A Delsarte–Yudin test of an eigenspace embedding of the point graph of a generalized hexagon of order (2, 2) as a ground state of exp(−4r²) on S²⁶

N = 63 classical particles lie on the unit sphere in ℝ²⁷, and r is the chord between two. The energy E sums exp(−4r²) over all 1953 pairs, and E₀ is its minimum. The candidate is the vertices of the point graph of a generalized hexagon of order (2, 2), which is distance-regular with intersection array {6, 4, 4; 1, 1, 3}, projected on the eigenspace −1 of its adjacency matrix and normalized.

Bounds are rounded outwards (lower ones down, upper ones up). Unlike other decimals, differences from a bound (also as percentages) use its printed value.

A vertex has 6, 24, 32 others at graph distances 1, 2, 3. The eigenvalue equation for the inner products t_i at distance i reads 6t₁ = −1, 1 + t₁ + 4t₂ = −t₁, t₁ + t₂ + 4t₃ = −t₂, so they are −1/6, −1/6, 1/8. Their squares sum to 7/3 over all vertices, which confirms the dimension 63/(7/3) = 27.

With t = x·y = 1 − r²/2, a pair has f(t) = exp(8t − 8). The zonal polynomials of S²⁶ are P₁ = t, P₂ = (27t² − 1)/26, P₃ = (29t³ − 3t)/26, P₄ = (899t⁴ − 174t² + 3)/728, … Decimals are calculated from unrounded values, and then rounded.
t | partners n | f | P₂ | P₃ | P₄
−1/6 | 30 | 8.8427×10⁻⁵ | −1/104 | 79/5616 | −211/134784
1/8 | 32 | 0.00091188 | −37/1664 | −163/13312 | 293/425984
So E/N = ½ Σ n f = 0.01592. The candidate's structure factors S_k = 1 + Σ n P_k are S₁ = 0, S₂ = 0, S₃ = 3857/3744, S₄ = 350455/359424, so it's a 2-design. Any configuration's S_k are sums of squares, and for h = Σ c_k P_k,
2E/N = 63c₀ − h(1) + Σ n (f − h) + Σ_(k≥1) c_k S_k.
A bound needs h ≤ f and c₁, c₂, … ≥ 0.

Interpolating f at its own −1/6, −1/6, 1/8, 1/8 gives Newton coefficients 8.8427×10⁻⁵, 0.00070742, 0.0072544, 0.027694, and h = 0.00079405 + 0.0056058 P₁ + 0.012542 P₂ + 0.024829 P₃. It proves E₀/N ≥ 0.00312, and misses the candidate by (c₃S₃)/2 ≈ 0.0128.

In an ideal 3-design, the 62 partners would have Σt = −1, Σt² = 4/3, Σt³ = −1. Gauss quadrature puts them at the roots of 105t² + 78t − 1, that is at −0.7555, 0.0126, with weights 2.32, 59.68. Let h touch f nearby. The divided differences of f at −2/3, −2/3, 0, 0 are
order 0: 1.6196×10⁻⁶, 1.6196×10⁻⁶, 0.00033546, 0.00033546
order 1: 1.2957×10⁻⁵, 0.00050076, 0.0026837
order 2: 0.00073171, 0.0032744
order 3: 0.003814
Newton's products expand as
t + 2/3 = 2/3 + P₁
(t + 2/3)² = 13/27 + (4/3) P₁ + (26/27) P₂
(t + 2/3)²t = 4/81 + (143/261) P₁ + (104/81) P₂ + (26/29) P₃
So h = 0.00055091 + 0.0030783 P₁ + 0.0056016 P₂ + 0.0034195 P₃. The slack f − h = (t + 2/3)²t² f⁽⁴⁾(ξ)/24 is nonnegative, like every derivative of f. Hence E₀/N ≥ (63c₀ − h(1))/2 ≈ (63 × 0.00055091 − 0.01265)/2, and
0.01102 ≤ E₀/N ≤ 0.01592.

These bounds differ by 0.00490, which is 31% of the upper bound. Of the slack, 17.3% comes from t = −1/6, 46.7% from t = 1/8 and 36.0% from S₃. The candidate is not a ground state: numerical descent reaches a verified E/N ≤ 0.01202, which is below the candidate's E/N by 0.00390, or 80% of the gap. So 0.01102 ≤ E₀/N ≤ 0.01202.

Lower degrees give 0.0091 (degree 1, contacts at −0.016) and 0.0106 (degree 2, contacts at −1, 0.005).